Two-electron density-matrix bounds for the vinylamine radical cation (H₂CCHNH₂⁺), (9e, 9o)

The model geometry is planar Cs, with these bond lengths in Å: C1–C2 1.41; C2–N 1.31; C1–H1 1.09; C1–H2 1.09; C2–H3 1.09; N–H4 1.02; N–H5 1.02. Angles: N–C2–C1 123°, H3–C2–C1 120°, H1–C1–C2 122°, H2–C1–C2 120°, H4–N–C2 121°, H5–N–C2 122°. Dihedrals: N–C2–C1–H1 0°, H4–N–C2–C1 180°. H is the Coulomb Hamiltonian of 9 electrons in the 9 natural orbitals of a ²A″ CASSCF/cc-pVDZ solution, with 7 inner orbitals (7 a′) kept full. This finite model is defined by its integrals in double precision, and its lower bounds say nothing about the continuum.

Orbitals (Cs labels; main atomic weights):
1 (a′): σ(C2–N, N–H4); N 2p 22%, N 2s 21%, C2 2p 20%
2 (a′): σ(C1–H2); C1 2p 28%, H2 1s 27%, N 2p 12%
3 (a′): σ(C2–N, N–H4); N 2p 56%, H4 1s 16%
4 (a″): π(C2–N); N 2p 62%, C2 2p 34%
5 (a″): mixed π; C1 2p 73%, N 2p 18%
6 (a″): π*(C1–C2, C2–N); C2 2p 51%, N 2p 19%, non-valence 12%
7 (a′): σ*(C2–N); C2 2p 24%, N 2p 17%, C2 2s 16%
8 (a′): σ*(N–H4); H4 1s 56%, N 2p 21%
9 (a′): σ*(C1–H2); H2 1s 37%, C1 2p 18%, C1 2s 13%

The determinant Φ with occupations |222210000⟩ and unpaired spins up lies at −132.8255 hartree. E is H's lowest doublet eigenvalue, in millihartree (mEh) from there, and −E will be called the correlation energy. How closely does each positivity condition bound E, and what does it forbid?

Energy bounds are rounded outwards (lower ones down, upper ones up). The gaps and percentages that follow come from the printed numbers, and are rounded down where marked ≥.

⟨H⟩ is linear in the one- and two-electron density matrices (the moments), so its minimum under conditions that every state obeys is a lower bound, here certified in interval arithmetic. The minimizing moments are called the optimum. With annihilators a, occupations n = a†a and their total N, ⟨B†B⟩ ≥ 0 for any linear combination B of monomials aa (D), a†a† (Q) or a†a (G). For aaa (T1) or a†aa (T2), the three-electron terms cancel in ⟨B†B + BB†⟩ ≥ 0. With S_z = S = 1/2, the sum rules are ⟨X(N↑ − 5)⟩ = ⟨X(N↓ − 4)⟩ = ⟨XS₊⟩ = 0 for X = 1 or a†a. They fix 10 ↑↑, 20 ↑↓ and 6 ↓↓ electron pairs, and 6, 20 and 10 hole pairs. The 2,439 distinct moments fill blocks of these sizes.
operators | A′ | A″
D, Q, ΔS_z = 0 | 45 | 36
D, Q, ΔS_z = ±1 | 18 | 18
G, ΔS_z = 0 | 90 | 72
G, ΔS_z = ±1 | 45 | 36
T1, ΔS_z = ±1/2 | 162 | 162
T1, ΔS_z = ±3/2 | 38 | 46
T2, ΔS_z = ±1/2 | 540 | 513
T2, ΔS_z = ±3/2 | 162 | 162

H couples Φ by V = 73 mEh to a function with occupations |222111000⟩ that lies Δ = 599 above it, so those two alone reach about Δ/2 − √(V² + Δ²/4) = −8.8. Full CI (4,396 ²A″ functions) gives a state Ψ with the leading weights |222210000⟩ 0.942, |222111000⟩ 0.0091, |222012000⟩ 0.0090, |222021000⟩ 0.0034, |221111100⟩ 0.0027, |122111100⟩ 0.0025 and occupations 1.983, 1.981, 1.978, 1.951, 1.005, 0.044, 0.021, 0.019, 0.018. Ψ proves E ≤ −106.082 and is numerically exact, so a lower bound's gap to that is its own slack. Among cheaper upper bounds, CISD (233 functions) gives −101.1, CISDT (1,069 functions) gives −102.4 and CISDTQ (2,573 functions) gives −106.002, with excitations counted by orbital occupations.

In the ladder, Pauli caps each spin orbital at one electron. An eigenvalue is the least value of a condition's mean square over B with coefficients of norm 1, and the last column has those below −10⁻⁵ of the next two conditions, at each optimum.
conditions | E ≥ | gap | gap over −E | seconds | eigenvalues
D | −7709 | 7602.918 | 7167% | 6.0 | Q −3.5, G −16
D+Pauli | −5322 | 5215.918 | 4917% | 4.7 | Q −1.0, G −6.7
DQ | −1166 | 1059.918 | 999% | 5.3 | G −2.8, T1 −0.50
DG | −118.49 | 12.408 | 12% | 6.9 | Q −0.022, T1 −0.022
DQG | −114.63 | 8.548 | 8.1% | 8.0 | T1 −0.0051, T2 −0.0083
DQG+T1 | −108.37 | 2.288 | 2.2% | 14 | T2 −0.0022
DQG+T2 | −106.354 | 0.272 | 0.26% | 104 | –
DQG+T1+T2 | −106.354 | 0.272 | 0.26% | 123 | –

D alone lets orbital 2 [σ(C1–H2)] hold 4.15 electrons, and Pauli closes 31% of the D gap.

The D+Pauli optimum violates Q, for example on orbital 2 [σ(C1–H2)]. For B = a†₂↑a†₂↓, B†B = (1−n₂↑)(1−n₂↓) = 1 − n₂↑ − n₂↓ + n₂↑n₂↓ has the mean 0.004 in Ψ, but −0.795 in that optimum. In all, Q closes 80% of the D+Pauli gap. Imposing this inequality alone gives E ≥ −5313, or 0.2% of the gain from Q.

The DQ optimum violates G, for example on orbitals 4 [π(C2–N)], 5 [mixed π] and 8 [σ*(N–H4)]. Take B₁ = a†₈↑a₅↓ and B₂ = a†₈↑a₄↓.
rounded mean of | Ψ | DQ
B₁†B₁ = n₅↓(1−n₈↑) = n₅↓ − n₅↓n₈↑ | 0.013 | −0.106
B₂†B₂ = n₄↓(1−n₈↑) = n₄↓ − n₄↓n₈↑ | 0.963 | −0.112
B₁†B₂ = (1 − n₈↑)a†₅↓a₄↓ | 0.008 | 0.519
The last column's −0.112 for B₂ is already impossible, and the cross term makes it worse. For B = B₁ − B₂, ⟨B†B⟩ = −0.106 − 0.112 − 2×0.519 = −1.256, against 0.960 in Ψ. In all, G closes 99.2% of the DQ gap. Imposing this 2×2 block alone gains next to nothing. All of G on these 3 orbitals gives E ≥ −1162, or 0.4% of the gain from G.

The DG optimum violates Q, for example on orbitals 1 [σ(C2–N, N–H4)], 2 [σ(C1–H2)], 4 [π(C2–N)], 5 [mixed π] and 6 [π*(C1–C2, C2–N)]. Take B₁ = a†₅↓a†₆↑, B₂ = a†₄↓a†₅↑ and B₃ = a†₁↑a†₂↓.
rounded mean of | Ψ | DG
B₁†B₁ = (1−n₅↓)(1−n₆↑) = 1 − n₅↓ − n₆↑ + n₅↓n₆↑ | 0.9689 | 0.9646
B₂†B₂ = (1−n₄↓)(1−n₅↑) = 1 − n₄↓ − n₅↑ + n₄↓n₅↑ | 0.0067 | 0.0090
B₃†B₃ = (1−n₁↑)(1−n₂↓) = 1 − n₁↑ − n₂↓ + n₁↑n₂↓ | 0.0019 | 0.0031
B₁†B₂ = a₆↑a₅↓a†₄↓a†₅↑ = a†₄↓a†₅↑a₆↑a₅↓ | −0.0775 | −0.0903
B₁†B₃ = a₆↑a₅↓a†₁↑a†₂↓ = a†₁↑a†₂↓a₆↑a₅↓ | −0.0062 | −0.0315
B₂†B₃ = a₅↑a₄↓a†₁↑a†₂↓ = a†₁↑a†₂↓a₅↑a₄↓ | 0.0007 | −0.0015
For B = B₁ + 6B₂ + 5B₃, the last column gives ⟨B†B⟩ = 0.9646 + 36×0.0090 + 25×0.0031 − 12×0.0903 − 10×0.0315 − 60×0.0015 = −0.1225, against 0.3076 in Ψ. In all, Q closes 31% of the DG gap. Imposing this 3×3 block alone gives E ≥ −118.46, or 0.8% of the gain from Q. All of Q on these 5 orbitals gives E ≥ −118.04, or 12% of that gain.

The DQG optimum violates T1, for example on orbitals 1 [σ(C2–N, N–H4)], 2 [σ(C1–H2)], 4 [π(C2–N)] and 6 [π*(C1–C2, C2–N)]. Take B₁ = a₆↓a₄↓a₂↓ and B₂ = a₆↓a₄↓a₁↓ (braces are anticommutators).
rounded mean of | Ψ | DQG
{B₁†, B₁} = n₂↓n₄↓n₆↓ + (1−n₂↓)(1−n₄↓)(1−n₆↓) = 1 − n₂↓ − n₄↓ − n₆↓ + n₂↓n₄↓ + n₂↓n₆↓ + n₄↓n₆↓ | 0.0009 | 0.0011
{B₂†, B₂} = n₁↓n₄↓n₆↓ + (1−n₁↓)(1−n₄↓)(1−n₆↓) | 0.0008 | −0.0002
{B₁†, B₂} = [n₄↓n₆↓ − (1−n₄↓)(1−n₆↓)]a†₂↓a₁↓ = −(1 − n₄↓ − n₆↓)a†₂↓a₁↓ | 0.0001 | 0.0015
The last column's −0.0002 for B₂ is already impossible, and the cross term makes it worse. For B = B₁ − B₂, ⟨B†B + BB†⟩ = 0.0011 − 0.0002 − 2×0.0015 = −0.0021, against 0.0015 in Ψ. In all, T1 closes 73% of the DQG gap. Imposing this 2×2 block alone gains next to nothing. All of T1 on these 4 orbitals gains next to nothing.

The DQG optimum violates T2, for example on orbitals 1 [σ(C2–N, N–H4)], 2 [σ(C1–H2)], 3 [σ(C2–N, N–H4)], 6 [π*(C1–C2, C2–N)] and 8 [σ*(N–H4)]. Take B₁ = a†₆↑a₈↓a₁↓, B₂ = a†₆↑a₈↓a₂↓ and B₃ = a†₆↑a₈↓a₃↓.
rounded mean of | Ψ | DQG
{B₁†, B₁} = n₁↓(1−n₆↑)n₈↓ + (1−n₁↓)n₆↑(1−n₈↓) = n₆↑ − n₁↓n₆↑ + n₁↓n₈↓ − n₆↑n₈↓ | 0.0076 | 0.0059
{B₂†, B₂} = n₂↓(1−n₆↑)n₈↓ + (1−n₂↓)n₆↑(1−n₈↓) | 0.0061 | 0.0056
{B₃†, B₃} = n₃↓(1−n₆↑)n₈↓ + (1−n₃↓)n₆↑(1−n₈↓) | 0.0053 | 0.0021
{B₁†, B₂} = [(1−n₆↑)n₈↓ − n₆↑(1−n₈↓)]a†₁↓a₂↓ = −(n₆↑ − n₈↓)a†₁↓a₂↓ | 0.0015 | 0.0013
{B₁†, B₃} = [(1−n₆↑)n₈↓ − n₆↑(1−n₈↓)]a†₁↓a₃↓ = −(n₆↑ − n₈↓)a†₁↓a₃↓ | −0.0035 | −0.0040
{B₂†, B₃} = [(1−n₆↑)n₈↓ − n₆↑(1−n₈↓)]a†₂↓a₃↓ = −(n₆↑ − n₈↓)a†₂↓a₃↓ | 0.0030 | 0.0023
For B = B₁ − B₂ + 2B₃, the last column gives ⟨B†B + BB†⟩ = 0.0059 + 0.0056 + 4×0.0021 − 2×0.0013 − 4×0.0040 − 4×0.0023 = −0.0079, against 0.0059 in Ψ. In all, T2 closes 97% of the DQG gap. Imposing this 3×3 block alone gains next to nothing. All of T2 on these 5 orbitals gives E ≥ −114.59, or 0.5% of the gain from T2.

T2 closes 88% of the DQG+T1 gap. Its eigenvalue −0.0022 at that optimum belongs to B = 0.27 n₉↑a₂↑ + 0.25 a†₇↑a₉↑a₂↑ + 0.24 n₉↓a₂↑ + 0.24 a†₅↓a₉↓a₅↑ − 0.21 n₂↓a₂↑ + …

The optima's moments, here and above, are uncertified. In this selection, n with no arrow counts both spins, and S is an orbital's spin.
rounded mean of | Ψ | DQG+T1+T2 | DQG+T1 | DQG | DQ
n₁ | 1.983 | 1.983 | 1.983 | 1.981 | 1.161
n₂ | 1.981 | 1.981 | 1.981 | 1.979 | 1.018
n₃ | 1.978 | 1.978 | 1.976 | 1.976 | 1.102
n₄ | 1.951 | 1.951 | 1.950 | 1.942 | 1.132
n₅ | 1.005 | 1.005 | 1.006 | 1.007 | 1.028
n₆ | 0.044 | 0.044 | 0.045 | 0.051 | 0.841
n₇ | 0.021 | 0.021 | 0.022 | 0.022 | 0.838
n₈ | 0.019 | 0.020 | 0.021 | 0.022 | 0.975
n₉ | 0.018 | 0.018 | 0.018 | 0.019 | 0.905
a†₆↑a†₆↓a₄↓a₄↑ | −0.095 | −0.095 | −0.096 | −0.099 | −0.063
a†₈↑a†₈↓a₃↓a₃↑ | −0.044 | −0.044 | −0.046 | −0.054 | −0.008
a†₉↑a†₉↓a₂↓a₂↑ | −0.043 | −0.043 | −0.043 | −0.043 | 0.049
S₅·S₆ | −0.005 | −0.005 | −0.006 | −0.007 | 0.181
S₄·S₅ | −0.004 | −0.004 | −0.004 | −0.005 | 0.142

So −106.354 ≤ E ≤ −106.082. CISD provably holds at least 101.1/114.63 ≥ 88.1% of the correlation energy by DQG, and 101.1/106.354 ≥ 95.0% by DQG+T1+T2.